Random isotopes in a harmonic edge-centred triangular lattice: the zero-point energy

Atoms of mass 1 on the infinite edge-centred triangular lattice (a B site divides each bond of a triangular lattice of A sites) have one displacement x each. An A site (1/4 of all) has 6 neighbours, and a B site has 2 neighbours. A bond costs ½K(x_i − x_j)², with K = 1. Independently, with probability 1/4, each atom has its mass multiplied by 9.
Bound the quantum ground-state energy per atom, e, with ħ = 1.

Bounds and ranges, including those in percent, are rounded outwards (lower ends down, upper ends up). Gaps and other percentages come from the printed bounds.

Let ξ = 1 or 1/9 be the factor on an atom's inverse mass, so that ξ_k = ⟨ξᵏ⟩ = 7/9, 61/81, 547/729, 4921/6561, 44287/59049. With D the force-constant matrix in mass-weighted coordinates, e = ½ tr √D per atom. This is 0.79915 to 0.79918 if every ξ = 1, and 0.26638 to 0.26640 if every ξ = 1/9. It is jointly concave in the ξ's and, as a trace norm, jointly convex in their square roots. By Jensen's inequality, the uniform crystal with ξ = 7/9 gives e ≤ 0.7049, and that with ξ = 25/36 = ⟨√ξ⟩² gives e ≥ 0.6659. The latter is also the energy of two pure domains, up to rounding.

At most μ₀ = 1 mode per atom can have ω > 0. The moments μ_k = tr Dᵏ per atom are sums over closed walks on the atoms. Staying has the weight 6/m on A and 2/m on B, and stepping along a bond −K/m. Using one atom j times brings a factor ξ_j:
μ₁ = 3ξ₁ = 7/3
μ₂ = 12ξ₂ + 3ξ₁² = 293/27
μ₃ = 60ξ₃ + 36ξ₁ξ₂ = 16064/243
μ₄ = 336ξ₄ + 240ξ₁ξ₃ + 75ξ₂² + 18ξ₁²ξ₂ = 968431/2187
μ₅ = 1968ξ₅ + 1680ξ₁ξ₄ + 780ξ₂ξ₃ + 240ξ₁²ξ₃ + 120ξ₁ξ₂² = 6689348/2187

Now 2e sums ω over the modes, and μ_k sums ω²ᵏ. By Hölder's inequality, e ≤ ½√(μ₀μ₁) ≤ 0.7638 and e ≥ ½√(μ₁³/μ₂) ≥ 0.5409. Polynomials that are nonnegative for ω ≥ 0 and have no odd power beyond ω, summed over the modes, do better:
(ω − 1)²(ω − 2.5)²(ω² + 7ω + 14.75) = ω⁶ − 17ω⁴ + 138.1875ω² − 214.375ω + 92.1875 ≥ 0, so 428.75e ≤ 92.1875μ₀ + 138.1875μ₁ − 17μ₂ + μ₃, or e ≤ 0.6910.
ω(ω − 1.5)²(ω − 2.5)²(316ω³ + 2528ω² + 7201ω + 7680) = 316ω⁸ − 5597ω⁶ + 36387.25ω⁴ − 129135.9375ω² + 108000ω ≥ 0, so 216000e ≥ 129135.9375μ₁ − 36387.25μ₂ + 5597μ₃ − 316μ₄, or e ≥ 0.6320.

Such polynomials with n double roots need the moments up to μ_2n, and the best roots are Gauss nodes. The moments are exact, from an expansion in the fluctuations of ξ with the listed number of terms.
n | μ_2n/μ_(2n−1) | terms | e ≥ | e ≤ | gap/upper bound | seconds from n − 1 to n
2 | 6.70 | 80 | 0.638 | 0.691 | 7.7% | 0.002
3 | 6.98 | 462 | 0.6474 | 0.6746 | 4.0% | 0.004
4 | 7.04 | 2016 | 0.6592 | 0.6715 | 1.8% | 0.008
5 | 7.08 | 10352 | 0.6623 | 0.6699 | 1.1% | 0.02
6 | 7.12 | 42992 | 0.6655 | 0.6696 | 0.61% | 0.1
8 | 7.18 | 858642 | 0.66732 | 0.66916 | 0.27% | 3
9 | 7.22 | 4114848 | 0.66785 | 0.66903 | 0.18% | 17
In all, 0.66785 ≤ e ≤ 0.66903.

The random mixture lies 0.2% to 0.5% above two pure domains, so zero-point motion strictly favours demixing. At other probabilities, with n = 8 or the domains for the lower bound:
probability | μ₁ | μ₂ | e ≥ | e ≤ | excess over domains
0.1 | 41/15 | 8981/675 | 0.74634 | 0.74754 | 0.05% to 0.23%
0.5 | 5/3 | 7 | 0.53436 | 0.53687 | 0.2% to 0.8%
0.75 | 1 | 31/9 | 0.39994 | 0.40273 | 0.08% to 0.80%
0.9 | 0.6 | 109/75 | 0.31965 (domains) | 0.32128 | at most 0.51%